Barta and Temple with polynomials for a linear-plus-quadratic potential in a ball

(a) A particle in the unit ball, with ψ = 0 on the boundary, has H = −∇² + V with V = 2r² − 2r (ħ²/2m = 1). E₀ is its lowest energy. Enclose E₀.
(b) As in (a), with V = 4r² − 2r.
(c) As in (a), with V = 8r² − 2r.

Bounds are rounded outwards (lower ones down, upper ones up), the second level without V is rounded down, and energy variances are rounded up. Gaps and percentages come from the rounded numbers as printed.

(a) The ground state has no node, so work among radial states. Here ∇²ψ = ψ″ + 2ψ′/r, with weight r².

If ψ > 0 inside, Barta's inequality gives E₀ ≥ inf U, where U = Hψ/ψ.

For ψ = (1 − r)(1 + r/2) = 1 − r/2 − r²/2, Hψ = 1/r + 3 − 2r + 3r² − r⁴, and
  r(1 − r)(2 + r)(U − 41/6) = 2 − 23r/3 + 17r²/6 + 77r³/6 − 2r⁵ = (r − 1/2)²[r(1 − r)(4 + 2r) + 22r/3 + 17/4] + (125/12)(r − 3/10)² ≥ 0
so E₀ ≥ 41/6 > 6.8333.

For ψ = (1 − r)(1 + r − r²) = 1 − 2r² + r³, Hψ = 12 − 14r + 2r² + 4r³ − 6r⁴ + 2r⁵, and
  (1 + r − r²)(U − 91/10) = 29/10 − 111r/10 + 91r²/10 + 4r³ − 2r⁴ = (r − 1/2)²[2r(1 − r) + 58/5] ≥ 0
so E₀ ≥ 91/10 = 9.1.

Without V the second level of this sector is 4π² > 39. As
  V + 1/2 = 1/2 − 2r + 2r² = 2(r − 1/2)² ≥ 0
H's second level is E₁ ≥ 39 − 1/2 > 38 = ρ. If E₁ ≥ ρ, then (H − E₀)(H − ρ) ≥ 0, so a state of mean energy η < ρ and variance σ² gives Temple's bounds η − σ²/(ρ − η) ≤ E₀ ≤ η.

For ψ = 1 − 2r² + r³, (H − 9)ψ = 3 − 14r + 20r² − 5r³ − 6r⁴ + 2r⁵. Averaging over the normalized measure, ⟨rⁿ⟩ = 3/(n + 3). Then
  ‖ψ‖² = ⟨1 − 4r² + 2r³ + 4r⁴ − 4r⁵ + r⁶⟩ = 1 − 12/5 + 1 + 12/7 − 3/2 + 1/3 = 31/210
  (ψ, (H − 9)ψ) = ⟨3 − 14r + 14r² + 26r³ − 60r⁴ + 32r⁵ + 7r⁶ − 10r⁷ + 2r⁸⟩ = 3 − 21/2 + 42/5 + 13 − 180/7 + 12 + 7/3 − 3 + 6/11 = 149/2310
  ‖(H − 9)ψ‖² = ⟨9 − 84r + 316r² − 590r³ + 504r⁴ − 20r⁵ − 271r⁶ + 140r⁷ + 16r⁸ − 24r⁹ + 4r¹⁰⟩ = 9 − 63 + 948/5 − 295 + 216 − 15/2 − 271/3 + 42 + 48/11 − 6 + 12/13 = 229/4290
so η = 9 + (149/2310)/(31/210) = 3218/341 and σ² = (229/4290)/(31/210) − (149/341)² < 0.171. Thus E₀ ≥ 3218/341 − 0.171/(38 − 3218/341) > 9.4309.

So 9.4309 ≤ E₀ ≤ 9.4370, a gap of 0.062% of the kinetic energy (9.87). Numerically (uncertified) E₀ ≈ 9.43488. On the same scale the lower bounds 6.8333, 9.1000 and 9.4309 miss it by 26%, 3.4% and 0.040%, and the upper by 0.021%.

(b) For ψ = (1 − r)(1 − r/3) = 1 − 4r/3 + r²/3, Hψ = 8/(3r) − 2 − 2r + 20r²/3 − 6r³ + 4r⁴/3, and
  r(3 − r)(1 − r)(U − 31/4) = 8 − 117r/4 + 25r² + 49r³/4 − 18r⁴ + 4r⁵ = (r − 1/2)²[(1 − r)[r(10 − 4r) + 51/4] + 11/32] + (405/32)(r − 11/18)² ≥ 0
so E₀ ≥ 31/4 = 7.75.

For ψ = (1 − r)(1 + r − r²) = 1 − 2r² + r³, Hψ = 12 − 14r + 4r² + 4r³ − 10r⁴ + 4r⁵, and
  (1 + r − r²)(U − 19/2) = 5/2 − 23r/2 + 23r²/2 + 6r³ − 4r⁴ = (r − 1/2)²(1 − r)(2 + 4r) + (25/2)(r − 2/5)² ≥ 0
so E₀ ≥ 19/2 = 9.5.

As
  V + 1/4 = 1/4 − 2r + 4r² = 4(r − 1/4)² ≥ 0
H's second level is E₁ ≥ 39 − 1/4 > 38 = ρ.

For ψ = 1 − 2r² + r³, (H − 10)ψ = 2 − 14r + 24r² − 6r³ − 10r⁴ + 4r⁵. Averaging over the normalized measure, ⟨rⁿ⟩ = 3/(n + 3). Then
  ‖ψ‖² = ⟨1 − 4r² + 2r³ + 4r⁴ − 4r⁵ + r⁶⟩ = 1 − 12/5 + 1 + 12/7 − 3/2 + 1/3 = 31/210
  (ψ, (H − 10)ψ) = ⟨2 − 14r + 20r² + 24r³ − 72r⁴ + 40r⁵ + 14r⁶ − 18r⁷ + 4r⁸⟩ = 2 − 21/2 + 12 + 12 − 216/7 + 15 + 14/3 − 27/5 + 12/11 = 1/2310
  ‖(H − 10)ψ‖² = ⟨4 − 56r + 292r² − 696r³ + 704r⁴ + 8r⁵ − 556r⁶ + 312r⁷ + 52r⁸ − 80r⁹ + 16r¹⁰⟩ = 4 − 42 + 876/5 − 348 + 2112/7 + 3 − 556/3 + 468/5 + 156/11 − 20 + 48/13 = 827/15015
so η = 10 + (1/2310)/(31/210) = 3411/341 and σ² = (827/15015)/(31/210) − (1/341)² < 0.374. Thus E₀ ≥ 3411/341 − 0.374/(38 − 3411/341) > 9.9895.

So 9.9895 ≤ E₀ ≤ 10.0030, a gap of 0.14% of the kinetic energy (9.87). Numerically (uncertified) E₀ ≈ 9.99565. On the same scale the lower bounds 7.7500, 9.5000 and 9.9895 miss it by 23%, 5.0% and 0.062%, and the upper by 0.074%.

(c) For ψ = (1 − r)(1 − r/2) = 1 − 3r/2 + r²/2, Hψ = 3/r − 3 − 2r + 11r² − 13r³ + 4r⁴, and
  r(2 − r)(U − 35/4) = 6 − 35r/2 + 19r²/4 + 18r³ − 8r⁴ = r(r − 1/2)²(10 − 8r) + (50/3)(r − 3/5)² + r²/12 ≥ 0
so E₀ ≥ 35/4 = 8.75.

For ψ = (1 − r)(1 + r − r²) = 1 − 2r² + r³, Hψ = 12 − 14r + 8r² + 4r³ − 18r⁴ + 8r⁵, and
  (1 + r − r²)(U − 10) = 2 − 12r + 16r² + 10r³ − 8r⁴ = (r − 1/3)²[(1 − r)(10/3 + 8r) + 479/36] + (121/36)(r − 7/33)² ≥ 0
so E₀ ≥ 10.

As
  V + 1/8 = 1/8 − 2r + 8r² = 8(r − 1/8)² ≥ 0
H's second level is E₁ ≥ 39 − 1/8 > 38 = ρ.

For ψ = 1 − 2r² + r³, (H − 11)ψ = 1 − 14r + 30r² − 7r³ − 18r⁴ + 8r⁵. Averaging over the normalized measure, ⟨rⁿ⟩ = 3/(n + 3). Then
  ‖ψ‖² = ⟨1 − 4r² + 2r³ + 4r⁴ − 4r⁵ + r⁶⟩ = 1 − 12/5 + 1 + 12/7 − 3/2 + 1/3 = 31/210
  (ψ, (H − 11)ψ) = ⟨1 − 14r + 28r² + 22r³ − 92r⁴ + 52r⁵ + 29r⁶ − 34r⁷ + 8r⁸⟩ = 1 − 21/2 + 84/5 + 11 − 276/7 + 39/2 + 29/3 − 51/5 + 24/11 = 23/1155
  ‖(H − 11)ψ‖² = ⟨1 − 28r + 256r² − 854r³ + 1060r⁴ + 100r⁵ − 1255r⁶ + 732r⁷ + 212r⁸ − 288r⁹ + 64r¹⁰⟩ = 1 − 21 + 768/5 − 427 + 3180/7 + 75/2 − 1255/3 + 1098/5 + 636/11 − 72 + 192/13 = 7201/30030
so η = 11 + (23/1155)/(31/210) = 3797/341 and σ² = (7201/30030)/(31/210) − (46/341)² < 1.61. Thus E₀ ≥ 3797/341 − 1.61/(38 − 3797/341) > 11.074.

So 11.074 ≤ E₀ ≤ 11.135, a gap of 0.62% of the kinetic energy (9.91). Numerically (uncertified) E₀ ≈ 11.0911. On the same scale the lower bounds 8.750, 10.000 and 11.074 miss it by 24%, 11% and 0.17%, and the upper by 0.44%.